A moment bootstrap for the t–J model on the chain at n = 3/5

Spin-½ electrons move on an infinite one-dimensional lattice, and the operators c are projected so that no site is doubly occupied. The bonds are j–(j+1). Each site has two bonds.

  H = Σ_bonds [−t T_ij + J(S_i·S_j − (1/4) n_i n_j)],

with T_ij = Σ_σ (c†_iσ c_jσ + h.c.), n_i = n_i↑ + n_i↓ and S_i the spin at i. Here t = 1 and J = 0.4. There are n = 3/5 electrons per site, and e is the ground-state energy per site. Which families of operators raise the lower bound on e most?

Bounds on e are rounded outwards (lower ones down, upper ones up), and a tiny safety margin can shift even round values. Gaps and percentages come from the rounded bounds.

For any operators O_a, the matrix ⟨O_a† O_b⟩ is positive semidefinite. The expectation values (moments) of a ground state averaged over the symmetries of H obey this. So the least energy of all symmetric moments that do, and that have the given density, is a lower bound, which a sum of squares certifies. The equation of motion
  [c_1↑, H] = −[c_0↑ + c_2↑] − 0.1 [n_0 + n_2] c_1↑ + 0.2([S_0 + S_2]·σ c_1)↑ + 0.5 n_1 [c_0↑ + c_2↑] − (S_1·σ [c_0 + c_2])↑
suggests which O to try, with σ the Pauli matrices.

Positive density matrices on single bonds, kept throughout, give e ≥ −0.88001. At that optimum the amplitudes g = ⟨c†_i↑ c_j↑⟩ around a site have Σg² = 2 × 0.200² ≈ 0.080, within Pauli's limit ⟨n↑⟩(1 − ⟨n↑⟩) = 0.300 × 0.700 ≈ 0.210. Operators are taken from windows: those of radius 0 to 10, counted in bonds, around the sites 0 1 2 3 4 5 6 7 hold 8, 10, 12, 14, …, 26 and 28 sites. Taking as O every c_i and c†_i in the largest window gains nothing at this precision. That optimum has Σg² = 2 × 0.200² ≈ 0.080. The site is empty, spin up or spin down with probabilities 0.400, 0.300 and 0.300, and Cauchy–Schwarz limits Σg² to 0.400 × 0.300 ≈ 0.120.

Upper bounds come from trial states. Uncorrelated sites, filled at random, have energy −0.036. A Fermi sea with one fixed spin direction on each site (a net spin of 0.30 per site) gives e ≤ −0.60546. Matrix-product states of bond dimension 16, 40 and 100 give e ≤ −0.68115, −0.68248 and −0.68271. A gap is the distance from a lower bound to −0.68271, relative to the energy −0.036 + 0.68271 = 0.64671 gained over the uncorrelated sites.

Each round now tries every remaining family and keeps the best. One-site operators fill the window of radius 7, and the others that of radius 6, which has 19 bonds. Here a pair i, j is a bond; a triple i, j, k is any three connected sites; l is two bonds from i; ñ_i = n_i − 2/3. Adjoints and all spin components are included. The 5-site ρ is the density matrix of the sites 0 1 2 3 4. A ground state also has ⟨[H, O]⟩ = 0, which is tried for number-conserving O of low degree whose equation needs no new moments. Each entry is the rise of the rounded lower bound, in percent of the distance 0.19730 from −0.88001 to the upper bound, and 0 stands for anything under 0.05.
family | new moments at first | round 1 | round 2 | round 3 | round 4
{n_i, S_i, c†_i c_j} | 148 | 74.2 | 15.8 | kept | kept
c_i c_j | 36 | 0 | 4.7 | 0 | 0
ñ_i c_j | 97 | 33.2 | 2.7 | 0 | 0
S_i c_j | 149 | 76.3 | 7.4 | 0.1 | 0
S_i S_j | 53 | 0 | 0 | 1.0 | kept
ñ_i ñ_j | 19 | 0 | 0 | 0 | 0
c†_i c_j c_k | 563 | 29.2 | 8.5 | 0.1 | 0
ñ_i ñ_j c_k | 174 | 14.3 | 2.6 | 0 | 0
c†_i c_l | 67 | 0 | 0 | 0.2 | 0.2
ñ_i c_l | 94 | 0 | 0 | 0 | 0
S_i c_l | 144 | 0 | 2.4 | 0 | 0
5-site ρ | 283 | 78.8 | kept | kept | kept
⟨[H, O]⟩ = 0 | 0 | no equations | 0.9 | 0.1 | 0.1
Once 5-site ρ is in, the gain from c_i c_j grows from 0% to 4.7%. Once 5-site ρ is in, the gain from S_i c_l grows from 0% to 2.4%. Most of what S_i c_j offered in round 1 is also supplied by 5-site ρ. Most of what {n_i, S_i, c†_i c_j} offered in round 1 is also supplied by 5-site ρ.

In the ladder each row adds to those above it. The last columns are some uncertified means at one optimum. Sums and limits use their unrounded values.
added | moments | largest matrix | seconds for this solve alone | lower bound | gap | T_ij | S_i·S_j | n_i n_j | Σg² | its Cauchy–Schwarz limit
bonds only | 4 | 2 | <0.1 | −0.88001 | 31% | 0.800 | −0.150 | 0.200 | 0.080 | 0.120
c_i | 30 | 28 | <0.1 | −0.88001 | 31% | 0.800 | −0.150 | 0.200 | 0.080 | 0.120
5-site ρ | 313 | 30 | 0.4 | −0.72463 | 6.5% | 0.646 | −0.130 | 0.261 | 0.052 | 0.120
{n_i, S_i, c†_i c_j} | 439 | 61 | 0.6 | −0.69338 | 1.6% | 0.606 | −0.149 | 0.274 | 0.046 | 0.120
S_i S_j | 530 | 80 | 0.8 | −0.69143 | 1.3% | 0.607 | −0.142 | 0.273 | 0.046 | 0.120
c†_i c_l | 712 | 116 | 2 | −0.69099 | 1.3% | 0.608 | −0.140 | 0.273 | 0.046 | 0.120

From the bound −0.69099 after round 4, leaving out {n_i, S_i, c†_i c_j} costs 0.03053; 5-site ρ costs 0.00950; S_i S_j costs 0.00203; c†_i c_l costs 0.00044; c_i costs next to nothing.

The gap 0.00828 of the best bound splits among the terms of H by the difference of their uncertified means:
term | coefficient per site | mean in the bound | in the best trial state | part of the gap
T_ij | −1 | 0.60754 | 0.60267 | 0.0049
S_i·S_j | 0.4 | −0.14046 | −0.13149 | 0.0036
n_i n_j | −0.1 | 0.27255 | 0.27446 | −0.0002

Result: −0.69099 ≤ e ≤ −0.68271, a gap of 1.3%. The best mean-field energy found, −0.60546, is too high by 0.07725 to 0.08553.